Periodic minorants for the fluxonium potential 0.25φ² + 6 cos φ + 0.6 cos 2φ

A Josephson junction shunted by an inductor, at half a flux quantum, has H = 4n² + V in units of its charging energy, with V = 0.25φ² + 6 cos φ + 0.6 cos 2φ. Here n = −i d/dφ, and φ runs over the whole line. Bound the two lowest levels, E₀ and E₁.

Bounds, including those on π² and E₁ − E₀, are rounded outwards (lower ones down, upper ones up). Gaps come from the printed numbers.

Replacing the cosines by −6.6 leaves an oscillator of frequency 2, so E₀ ≥ −5.60 and E₁ ≥ −3.60. To do better, take a whole number M, put z = cos(φ/M), and keep the first J of the positive terms in φ² = M²[2(1 − z) + (1/3)(1 − z)² + (4/45)(1 − z)³ + …], for |φ| ≤ πM. Neumann cuts at ±πM only lower the levels, so in each parity the lesser of the inner level and the least V outside is a lower bound. With M = 3, V > 15.45 outside, as π² > 9.8, and J = 1 gives V ≥ 19.2z⁶ − 28.8z⁴ + 24z³ + 10.8z² − 22.5z + 3.9 inside. The inner problem's lowest even and odd states ψ have the sign of a factor G, so μₜ = ∫zᵗGψ dφ are moments of a positive measure (Handy and Bessis). Write (H − E)Gh(z) = GR, with primes for d/dz. Then ∫GRψ dφ = 0 is their recursion.
For E₀, with G = 1 and μ₀ = 1:
  R = ((4/9)z² − 4/9)h″ + (4/9)zh′ + (19.2z⁶ − 28.8z⁴ + 24z³ + 10.8z² − 22.5z + 3.9 − E)h
  19.2μₜ₊₆ − 28.8μₜ₊₄ + 24μₜ₊₃ + 10.8μₜ₊₂ − 22.5μₜ₊₁ + [(1/90)(40t² + 351) − E]μₜ − (4/9)t(t − 1)μₜ₋₂ = 0
  μ₆ = (−39 + 10E + 225μ₁ − 108μ₂ − 240μ₃ + 288μ₄)/192
  μ₇ = (−391μ₁ + 90Eμ₁ + 2025μ₂ − 972μ₃ − 2160μ₄ + 2592μ₅)/1728
  μ₈ = (−893 + 270E + 6075μ₁ − 3938μ₂ + 180Eμ₂ − 2430μ₃ + 5832μ₄ − 4320μ₅)/3456
At E = −0.59,
  h = z⁸ + 5z⁷ + 3z⁶ − 8.7z⁵ − 11.5z⁴ − 1.7z³ + 6.95z² + 5.48z + 1.404
  h′ = 8z⁷ + 35z⁶ + 18z⁵ − 43.5z⁴ − 46z³ − 5.1z² + 13.9z + 5.48
  h″ = 56z⁶ + 210z⁵ + 90z⁴ − 174z³ − 138z² − 10.2z + 13.9
  R = 19.2z¹⁴ + 96z¹³ + 28.8z¹² − 287.04z¹¹ − 176.4z¹⁰ + 321.42z⁹ + (187807/900)z⁸ − (683753/4500)z⁷ − (1191061/11250)z⁶ + 20.303z⁵ + (1394191/45000)z⁴ − (223/375)z³ − (291817/90000)z² − (179/11250)z + 28391/225000
R is positive for −1 < z < 1, with minimum 0.0044 at z ≈ 0.693. As h > 0 too, the local energy E + R/h exceeds E, and E₀ > −0.59 (Barta).
For E₁, with G = sin(φ/6) and μ₀ = 1:
  R = ((4/9)z² − 4/9)h″ + ((8/9)z + 4/9)h′ + (19.2z⁶ − 28.8z⁴ + 24z³ + 10.8z² − 22.5z + 361/90 − E)h
  19.2μₜ₊₆ − 28.8μₜ₊₄ + 24μₜ₊₃ + 10.8μₜ₊₂ − 22.5μₜ₊₁ + [(1/90)(40t² + 40t + 361) − E]μₜ + (4/9)tμₜ₋₁ − (4/9)t(t − 1)μₜ₋₂ = 0
  μ₆ = (−361 + 90E + 2025μ₁ − 972μ₂ − 2160μ₃ + 2592μ₄)/1728
  μ₇ = (−40 − 441μ₁ + 90Eμ₁ + 2025μ₂ − 972μ₃ − 2160μ₄ + 2592μ₅)/1728
  μ₈ = (−923 + 270E + 5915μ₁ − 4118μ₂ + 180Eμ₂ − 2430μ₃ + 5832μ₄ − 4320μ₅)/3456
At E = −0.54,
  h = z⁸ − z⁶ − 1.6z⁵ − 1.2z⁴ + 0.5z³ + 1.82z² + 1.067z + 0.259
  h′ = 8z⁷ − 6z⁵ − 8z⁴ − 4.8z³ + 1.5z² + 3.64z + 1.067
  h″ = 56z⁶ − 30z⁴ − 32z³ − 14.4z² + 3z + 3.64
  R = 19.2z¹⁴ − 48z¹² − 6.72z¹¹ + 16.56z¹⁰ + 9.18z⁹ + (63962/1125)z⁸ − (156803/11250)z⁷ − (113456/1875)z⁶ + (79136/5625)z⁵ + (454603/22500)z⁴ − (69517/11250)z³ − (18131/18000)z² + (117641/450000)z + 1979/56250
R is positive for −1 < z < 1, with minimum 0.0022 at z ≈ 0.711. Also h > 0, so E₁ > −0.54.

The table has the best bounds found for other M and J too, each with an exactly checked h. Diagonalization guides the choice of M, E and the highest moment, and the times leave out the lower orders run first. The gap is from E₀'s lower bound to its best upper bound, which is given below, relative to E₁ − E₀ ≈ 0.0912.

M | J | highest moment in either parity | E₀ ≥ | E₁ ≥ | gap | seconds
3 | 1 | 20 | −0.57 | −0.49 | 2.3 | 0.4
3 | 2 | 20 | −0.398 | −0.309 | 0.39 | 0.4
4 | 1 | 24 | −0.48 | −0.40 | 1.3 | 0.6
4 | 3 | 32 | −0.3643 | −0.2732 | 0.019 | 1
5 | 4 | 48 | −0.362589 | −0.271363 | 6.0×10⁻⁴ | 4
6 | 8 | 48 | −0.36253454 | −0.271302588 | 6.9×10⁻⁶ | 5

For M = 4 and J = 3 the potential is (3456z⁸ − 6912z⁶ + 6480z⁴ − 16z³ − 2916z² − 528z + 733)/45. Moments up to z⁸, z¹², z¹⁶, z²⁰, z²⁴ and z³² give E₀ ≥ −3.3, −1.18, −0.423, −0.381, −0.3647 and −0.3643.

From above, a Gaussian of variance v, and φ times it, have the energies
  1/v + 0.25v + 6 exp(−0.5v) + 0.6 exp(−2v)
  3/v + 0.75v + 6(1 − v) exp(−0.5v) + 0.6(1 − 4v) exp(−2v)

oscillator states of each parity | v | E₀ ≤ | E₁ ≤
1 | 4 | 2.07 | 1.32
4 | 1 | −0.36161 | −0.27095
12 | 1 | −0.36253387 | −0.271302501
45 | 0.8 | −0.36253391 | −0.271302503

So the best bounds put the transition energy E₁ − E₀ in [0.091231322, 0.091232037].